Rydberg blockade on an 18-site patch of the Lieb lattice, at detuning Δ = −1

18 atoms sit on a square grid of spacing 1 (dots are empty):
  .  1  .  2  .  3
  4  5  6  7  8  9
  . 10  . 11  .  .
 12 13 14 15  .  .
  . 16  .  .  .  .
 17 18  .  .  .  .
A radius of 1.6 blockades 33 pairs. No such pair may be doubly excited. In units of half the Rabi frequency, H = −Σ σˣᵢ − Δk on the allowed configurations, where k counts excited atoms and Δ = −1. Bound the lowest energy E₀.

Bounds, including those on Hψ/ψ, ⟨k⟩ and the cliques' levels, are rounded outwards (lower ones down, upper ones up). Widths come from the printed bounds.

Keeping the blockade only inside the cliques {1,4,5}, {2,6,7}, {3,8,9}, {10,12,13}, {11,14,15}, {16,17,18} enlarges the space, which can only lower the energy. Each clique is then a superatom whose drive grows as √size, with lowest level −(−1 + √(1 + 4×3))/2 > −1.303, so E₀ ≥ −6×1.303 = −7.818.

Off-diagonal elements are ≤ 0, so E₀ ≥ min Hψ/ψ for any ψ > 0 (Barta). The N(k) configurations with k excitations leave at most F(k) atoms free to be excited. Take ψ = 0.44ᵏ. Then Hψ/ψ (last column) is lowest for an excited set that leaves the most free:
k | N | such a set | its free atoms | F | −k/0.44 + k − 0.44F ≥
0 | 1 | {} | {1…18} | 18 | −7.92
1 | 18 | {3} | {1,2,4,5,6,7,10…18} | 15 | −7.88
2 | 120 | {2,3} | {1,4,5,10…18} | 12 | −7.83
3 | 378 | {1,2,3} | {10…18} | 9 | −7.78
4 | 595 | {1,2,3,11} | {10,12,13,16,17,18} | 6 | −7.74
5 | 452 | {1,2,3,10,11} | {16,17,18} | 3 | −7.69
6 | 132 | {1,2,3,10,11,16} | {} | 0 | −7.64
So this ψ gives E₀ ≥ −7.92. From above, ψ = 0.4ᵏ weights the rows by N×0.16ᵏ ≈ 1, 2.88, 3.07, 1.55, 0.390, 0.0474, 0.00221. The unrounded weights give ⟨k⟩ ≥ 1.731, so E₀ ≤ −(−1 + 2/0.4)⟨k⟩ ≤ −6.92.

Now let ψ be any function of k. Barta gives E₀ ≥ −7.82 if every ratio r(k) = ψ(k+1)/ψ(k) has F(k)r(k) ≤ 7.82 + k − k/r(k−1). Rounding each down:
  r(0) = 7.82/18 → 0.4344
  r(1) = (7.82 + 1 − 1/0.4344)/15 → 0.4345
  r(2) = (7.82 + 2 − 2/0.4345)/12 → 0.4347
  r(3) = (7.82 + 3 − 3/0.4347)/9 → 0.4354
  r(4) = (7.82 + 4 − 4/0.4354)/6 → 0.4388
  r(5) = (7.82 + 5 − 5/0.4388)/3 → 0.475
and finally 7.82 + 6 − 6/0.475 ≈ 1.2 ≥ 0. This is a tridiagonal eigenproblem with squared off-diagonals (k+1)F(k) = 18, 30, 36, 36, 30, 18. Rayleigh's upper bound replaces F(k) by its mean (k+1)N(k+1)/N(k), giving 18, 2²×120/18 ≈ 26.7, 3²×378/120 ≈ 28.4, 4²×595/378 ≈ 25.2, 5²×452/595 ≈ 19.0, 6²×132/452 ≈ 10.5.

Barta's and Rayleigh's bounds, each optimized separately, with parameters counted after symmetry and widths relative to the 7.036 that driving provably gains:
  ψ(k), from the two tridiagonal eigenvalues (6 parameters): [−7.8167, −6.9329], 13%
  a factor per excited atom (9 parameters): [−7.8167, −7.0264], 11%
  × a function of k (14 parameters, 0.1 s): [−7.4882, −7.0280], 6.5%
  × a factor per free atom (20 parameters, 0.1 s): [−7.0824, −7.0358], 0.66%
  × pair factors at distance 2 in the blockade graph (37 parameters, 0.2 s): [−7.0649, −7.0359], 0.41%
  eigenvector (all 1696 configurations): [−7.0361, −7.0360]

Eigenvectors also give E₀ ≥ −6.5927 at Δ = −1.25 and −7.5256 at −0.75. By concavity in Δ, the ground state's ⟨k⟩ lies between 4(7.036 − 6.5927) = 1.7732 and 4(7.5256 − 7.036) = 1.9584.